Ising model on the simple cubic lattice, with J₁, J₂, J₃, J₅, J₆ and h

The infinite simple cubic lattice consists of the integer points (x, y, z), with metric R² = x² + y² + z². Each site has a spin σ = ±1, and H = Σ J σᵢσⱼ − Σ h σᵢ, counting each pair once, with couplings labelled by symmetry class.

class | R² | example | pairs per site
1 | 1 | (0,0,0) to (1,0,0) | 3
2 | 2 | (0,0,0) to (1,1,0) | 6
3 | 3 | (0,0,0) to (1,1,1) | 4
5 | 5 | (0,0,0) to (2,1,0) | 12
6 | 6 | (0,0,0) to (2,1,1) | 12

Bound the ground-state energy per site, E₀, for (J₁, J₂, J₃, J₅, J₆, h) = (12, −1, 4, 1, 2, 125), (8, 3, 4, 2, 4, 186), (3, 1, 1, 1, 1, 81), (3, 1, 1, −1, 1, 45) and (3, 2, 1, 1, 1, 23).

With spatial averages M = ⟨σ⟩ and C = ⟨σᵢσⱼ⟩, the energy per site is E = 3J₁C₁ + 6J₂C₂ + 4J₃C₃ + 12J₅C₅ + 12J₆C₆ − hM. An inequality that holds in every state of a small cluster can be averaged over all the cluster's symmetry images. That makes it a linear constraint on these moments in any configuration, periodic or not. Below, a, b, c, … are the values on a cluster's sites, in order, and brackets give the classes of their pairs. Each step adds a constraint that the last optimum violates, and minimizes E again. The steps were picked from a wider search, with the final certificate known.

For (12, −1, 4, 1, 2, 125), E = −125M + 36C₁ − 6C₂ + 16C₃ + 12C₅ + 24C₆. Term by term, E ≥ −219 at the moments (M, C₁, C₂, C₃, C₅, C₆) = (1, −1, 1, −1, −1, −1).
On the pair a (0,0,0), b (1,0,0) [in class 1], L₁ = ⟨(1−a)(1−b)⟩ = 1 − 2M + C₁ ≥ 0. It was −2 at the last optimum; now linear programming gives E ≥ −147 at (1, 1, 1, −1, −1, −1).
On (0,0,0), (2,1,1) [in class 6], L₂ = ⟨(1−a)(1−b)⟩ = 1 − 2M + C₆ ≥ 0. It was −2; now E ≥ −99 at (1, 1, 1, −1, −1, 1).
On (0,0,0), (1,1,1) [in class 3], L₃ = ⟨(1−a)(1−b)⟩ = 1 − 2M + C₃ ≥ 0. It was −2; now E ≥ −94 at (0, −1, 1, −1, −1, −1).
On the triangle a (0,0,0), b (1,2,0), c (2,1,1) [bc in class 3; ab in 5; ac in 6], ⟨(a+b+c)²⟩ = 3 + 2C₃ + 2C₅ + 2C₆ ≥ 1, as the sum is odd, so L₄ = 1 + C₃ + C₅ + C₆ ≥ 0. It was −2; now E ≥ −161/2 at (1/2, 0, 1, 0, −1, 0).
On (0,0,0), (2,1,0) [in class 5], L₅ = ⟨(1−a)(1−b)⟩ = 1 − 2M + C₅ ≥ 0. It was −1; now E ≥ −77 at (1/3, −1/3, 1, −1/3, −1/3, −1/3).
On (1,0,0), (2,1,0), (0,0,1) [ab, ac in 2; bc in 6], (b+c−a)² ≥ 1 gives L₆ = 1 − 2C₂ + C₆ ≥ 0. It was −4/3; now E ≥ −73 at (1/3, −1/3, 1/3, −1/3, −1/3, −1/3).
On the centred triangle a (0,1,−1), b (−1,−1,0), c (0,0,0), d (1,0,1) [ac, bc, cd in 2; ab, ad, bd in 6], ⟨(a+b−c+d−1)²⟩ = 5 − 4M − 6C₂ + 6C₆ ≥ 1, so L₇ = 2 − 2M − 3C₂ + 3C₆ ≥ 0. It was −2/3; now E ≥ −215/3 at (1/3, −1/3, 1/9, −1/3, −1/3, −1/3).
On a (0,1,−1), b (1,0,0), c (2,0,0), d (0,1,0), e (1,2,1), add these lines, whose means follow the arrows:
  −2(a + b + c + d + e) → −10M
  ad + bc → 2C₁
  bd → C₂
  ab + de → 2C₃
  be + cd → 2C₅
  ac + ae + ce → 3C₆
Over 2⁵ states the least sum is −4, so L₈ = 4 − 10M + 2C₁ + C₂ + 2C₃ + 2C₅ + 3C₆ ≥ 0. It was −20/9; now E ≥ −308/5 at (2/5, −1/5, 3/5, −1/5, −1/5, 1/5).
On a (0,0,0), b (1,2,0), c (2,0,1), d (2,1,1), e (0,1,2), add:
  −2(a + b + c + d + e) → −10M
  cd → C₁
  bd → C₃
  ab + ac + ae + de → 4C₅
  ad + bc + be + ce → 4C₆
Over 2⁵ states the least sum is −4, so L₉ = 4 − 10M + C₁ + C₃ + 4C₅ + 4C₆ ≥ 0. It was −2/5; now E ≥ −61 at (7/13, 1/13, 5/13, 1/13, 3/13, 1/13).
The certificate is E + 61 = (57/2)L₁ + (17/2)L₃ + 3L₇ + 3L₈ + (3/2)L₉, in which no term is negative. From above, a search of periodic cells suggests σ = −1 only where 3x + 3y + 2z ≡ 0, 1 mod 6 (6-site cell). Per cell 12 of 18, 8 of 36, 16 of 24, 40 of 72 and 32 of 72 pairs are antiparallel, and the moments are (1/3, −1/3, 5/9, −1/3, −1/9, 1/9), so E₀ = −61.
Relative to the ordering energy (a uniformly random configuration’s energy minus this one’s), 61, the gap went 259%, 141%, 62%, 54%, 32%, 26%, 20%, 17%, 0.98%, 0, and dropping one constraint reopens it to 89% (L₁), 23% (L₃), 2.5% (L₇), 8.4% (L₈) or 0.98% (L₉). The simpler choice of σ = −1 only where 2x + 2y + z ≡ 0 mod 4 (4-site cell) has moments (1/2, 0, 1/3, 0, 1/3, 0), so the certificate's nonzero term is L₉ = 1/3, and it lies (3/2)·(1/3) = 1/2 above the lower bound.

For (8, 3, 4, 2, 4, 186), E = −186M + 24C₁ + 18C₂ + 16C₃ + 24C₅ + 48C₆. With L₁ to L₉, E ≥ −203/2 at (3/4, 1/2, −1, 1/2, 1/2, 1/2).
On a (1,0,0), b (2,0,0), c (1,1,0), d (0,−1,1), e (0,0,1) [ab, ac, de in 1; ae, bc in 2; ad, ce in 3; be in 5; bd, cd in 6], ⟨(a+b+c+d+e−2)²⟩ = 9 − 20M + 6C₁ + 4C₂ + 4C₃ + 2C₅ + 4C₆ ≥ 1, so L₁₀ = 4 − 10M + 3C₁ + 2C₂ + 2C₃ + C₅ + 2C₆ ≥ 0. It was −3/2; now E ≥ −92 at (1, 1, −1, 1, 1, 1).
On (0,0,0), (1,1,0) [in class 2], L₁₁ = ⟨(1−a)(1−b)⟩ = 1 − 2M + C₂ ≥ 0. It was −2; now E ≥ −428/5 at (3/5, 1/5, 1/5, 1/5, 1/5, 1/5).
On a (0,0,0), b (1,2,0), c (2,0,1), d (2,1,1), e (1,2,1), f (0,1,2), g (1,1,2), add:
  −4(a + b + c + d + e + f + g) → −28M
  be + cd + fg → 3C₁
  de + dg + eg → 3C₂
  bd + cg + ef → 3C₃
  ab + ac + af + bg + ce + df → 6C₅
  ad + ae + ag + bc + bf + cf → 6C₆
Over 2⁷ states the least sum is −11, so L₁₂ = 11 − 28M + 3C₁ + 3C₂ + 3C₃ + 6C₅ + 6C₆ ≥ 0. It was −8/5; now E ≥ −1836/23 at (13/23, 3/23, 3/23, 3/23, 11/23, 3/23).
On a (0,0,0), b (1,0,0), c (0,1,0), d (1,1,0), e (0,0,1), f (1,0,1), g (0,1,1), add:
  −4(a + b + c + d + e + f + g) → −28M
  ab + ac + ae + bd + bf + cd + cg + ef + eg → 9C₁
  ad + af + ag + bc + be + ce + df + dg + fg → 9C₂
  bg + cf + de → 3C₃
Over 2⁷ states the least sum is −11, so L₁₃ = 11 − 28M + 9C₁ + 9C₂ + 3C₃ ≥ 0. It was −48/23; now E ≥ −79 at (1/2, 0, 1/3, 0, 1/3, 0).
The certificate is E + 79 = (35/8)L₁ + (179/8)L₂ + (3/8)L₃ + (13/8)L₈ + (83/24)L₁₂ + (2/3)L₁₃. Take σ = −1 only where 2x + 2y + z ≡ 0 mod 4 (4-site cell). Per cell 6 of 12, 8 of 24, 8 of 16, 16 of 48 and 24 of 48 pairs are antiparallel, which matches the optimum, so E₀ = −79.
Relative to the ordering energy, 79, the gap went 28%, 16%, 8.4%, 1.0%, 0, and dropping one constraint reopens it to 0.19% (L₁), 9.5% (L₂), 4.3% (L₁₂) or 1.0% (L₁₃). Dropping just L₃ or L₈ costs nothing. As C₃ = −(3/8)L₁ − (3/8)L₂ + (5/8)L₃ + (3/8)L₈ − (1/8)L₁₂, any configuration within ε of E₀ has −(3/35)ε ≤ C₃ ≤ (5/3)ε.

For (3, 1, 1, 1, 1, 81), E = −81M + 9C₁ + 6C₂ + 4C₃ + 12C₅ + 12C₆. With L₁ to L₁₃, E ≥ −276/7 at (5/7, 3/7, 3/7, 3/7, 3/7, 3/7).
On the cube a (0,0,0), b (1,0,0), c (0,1,0), d (1,1,0), e (0,0,1), f (1,0,1), g (0,1,1), k (1,1,1), add:
  −5(a + b + c + d + e + f + g + k) → −40M
  ab + ac + ae + bd + bf + cd + cg + dk + ef + eg + fk + gk → 12C₁
  ad + af + ag + bc + be + bk + ce + ck + df + dg + ek + fg → 12C₂
  ak + bg + cf + de → 4C₃
Over 2⁸ states the least sum is −16, so L₁₄ = 4 − 10M + 3C₁ + 3C₂ + C₃ ≥ 0. It was −1/7; now E ≥ −157/4 at (3/4, 1/2, 1/2, 1/2, 1/2, 1/2).
The certificate is E + 157/4 = (21/4)L₁ + 12L₂ + (11/4)L₃ + 12L₅ + (9/4)L₁₁ + (5/4)L₁₄. Take σ = −1 only at (0,0,0), with periods (2,0,0), (0,2,0), (0,0,2) (8-site cell). Per cell 6 of 24, 12 of 48, 8 of 32, 24 of 96 and 24 of 96 pairs are antiparallel, which matches the optimum, so E₀ = −157/4.
Relative to the ordering energy, 157/4, the gap went 0.45%, 0, and dropping one constraint reopens it to 4.5% (L₁), 4.2% (L₂), 7.0% (L₃), 17% (L₅), 1.9% (L₁₁) or 0.45% (L₁₄). As C₃ = 1/2 − (3/2)L₁ + (1/2)L₃ − (3/2)L₁₁ + (1/2)L₁₄, any configuration within ε of E₀ has 1/2 − (2/3)ε ≤ C₃ ≤ 1/2 + (2/5)ε.

For (3, 1, 1, −1, 1, 45), E = −45M + 9C₁ + 6C₂ + 4C₃ − 12C₅ + 12C₆. With L₁ to L₁₄, E ≥ −101/3 at (0, −1, −1/3, 1/3, 1, −1).
On (0,0,0), (1,2,0), (2,0,1) [ab, ac in 5; bc in 6], (b+c−a)² ≥ 1 gives L₁₅ = 1 − 2C₅ + C₆ ≥ 0. It was −2; now E ≥ −109/4 at (3/4, 1/2, 1/2, 1/2, 3/4, 1/2).
On the tetrahedron a (0,0,0), b (1,2,0), c (2,0,1), d (0,1,2) [ab, ac, ad in 5; bc, bd, cd in 6], ⟨(b+c+d−a−1)²⟩ = 5 − 4M − 6C₅ + 6C₆ ≥ 1, so L₁₆ = 2 − 2M − 3C₅ + 3C₆ ≥ 0. It was −1/4; now E ≥ −105/4 at (3/4, 1/2, 1/2, 1/2, 5/6, 2/3).
The certificate is E + 105/4 = (33/4)L₁ + (15/4)L₃ + (21/4)L₁₁ + (1/4)L₁₄ + 4L₁₆. Take σ = −1 only at (0,0,0), with periods (2,0,0), (1,2,0), (1,0,2) (8-site cell). Per cell 6 of 24, 12 of 48, 8 of 32, 16 of 96 and 24 of 96 pairs are antiparallel, and the moments are (3/4, 1/2, 1/2, 1/2, 2/3, 1/2), so E₀ = −105/4.
Relative to the ordering energy, 105/4, the gap went 28%, 3.8%, 0, and dropping one constraint reopens it to 10% (L₁), 14% (L₃), 6.7% (L₁₁), 0.14% (L₁₄) or 3.8% (L₁₆). The simpler choice of σ = +1 everywhere has moments (1, 1, 1, 1, 1, 1), so the certificate's nonzero term is L₁₄ = 1, and it lies (1/4)·1 = 1/4 above the lower bound.

For (3, 2, 1, 1, 1, 23), E = −23M + 9C₁ + 12C₂ + 4C₃ + 12C₅ + 12C₆. With L₁ to L₁₆, E ≥ −159/5 at (−2/5, −1, −1, 1, −1, −1).
On the rectangle a (0,0,0), b (2,1,0), c (0,0,1), d (2,1,1) [ac, bd in 1; ab, cd in 5; ad, bc in 6], ⟨(a+b+c+d−1)²⟩ = 5 − 8M + 4C₁ + 4C₅ + 4C₆ ≥ 1, so L₁₇ = 1 − 2M + C₁ + C₅ + C₆ ≥ 0. It was −6/5; now E ≥ −145/6 at (0, −1/6, −1, −1/6, −1, 1/6).
On the sites of L₁₆, ⟨(a+b+c+d−1)²⟩ = 5 − 8M + 6C₅ + 6C₆ ≥ 1, so L₁₈ = 2 − 4M + 3C₅ + 3C₆ ≥ 0. It was −1/2; now E ≥ −310/13 at (−1/13, −5/13, −1, −3/13, −1, 3/13).
On the sites of L₁₃, add:
  −2(a + b + c + d + e + f + g) → −14M
  ab + ac + ae + bd + bf + cd + cg + ef + eg → 9C₁
  ad + af + ag + bc + be + ce + df + dg + fg → 9C₂
  bg + cf + de → 3C₃
Over 2⁷ states the least sum is −5, so L₁₉ = 5 − 14M + 9C₁ + 9C₂ + 3C₃ ≥ 0. It was −92/13; now E ≥ −181/9 at (−2/3, −7/9, −1, 5/9, −1, −5/9).
On a (0,0,−1), b (0,−1,0), c (−1,0,0), d (0,0,0), e (1,1,0), f (1,0,1), g (0,1,1), k (1,1,1), add:
  −(a + b + c + d + e + f + g + k) → −8M
  ad + bd + cd + ek + fk + gk → 6C₁
  ab + ac + bc + de + df + dg + ef + eg + fg → 9C₂
  ae + bf + cg + dk → 4C₃
  af + ag + be + bg + ce + cf → 6C₅
  ak + bk + ck → 3C₆
Over 2⁸ states the least sum is −4, so L₂₀ = 4 − 8M + 6C₁ + 9C₂ + 4C₃ + 6C₅ + 3C₆ ≥ 0. It was −88/9; now E ≥ −340/27 at (1/9, −7/27, −37/81, 1, 1/27, −5/9).
On the tetrahedron a (−1,−1,−1), b (1,0,0), c (0,1,0), d (0,0,1) [bc, bd, cd in 2; ab, ac, ad in 6], ⟨(a+b+c+d−1)²⟩ = 5 − 8M + 6C₂ + 6C₆ ≥ 1, so L₂₁ = 2 − 4M + 3C₂ + 3C₆ ≥ 0. It was −40/27; now E ≥ −45/4 at (1/4, −1/6, −1/3, 1, −1/3, 0).
The certificate is E + 45/4 = (39/16)L₁₇ + (11/8)L₁₈ + (1/8)L₁₉ + (29/32)L₂₀ + (29/32)L₂₁. Take σ = −1 only at (0,0,0), (1,1,0), (0,0,1), with periods (2,0,0), (0,2,0), (0,0,2) (8-site cell). Per cell 14 of 24, 28 of 48, 8 of 32, 56 of 96 and 56 of 96 pairs are antiparallel, and the moments are (1/4, −1/6, −1/6, 1/2, −1/6, −1/6), so E₀ = −45/4.
Relative to the ordering energy, 45/4, the gap went 183%, 115%, 112%, 79%, 12%, 0, and dropping one constraint reopens it to 13% (L₁₇), 17% (L₁₈), 1.0% (L₁₉), 79% (L₂₀) or 12% (L₂₁). The simpler choice of σ = −1 only where y + z ≡ 0 mod 2 (2-site cell) has moments (0, −1/3, −1/3, 1, −1/3, −1/3), so the certificate's nonzero term is L₁₉ = 2, and it lies (1/8)·2 = 1/4 above the lower bound.

The searches whose results were kept took 3 s.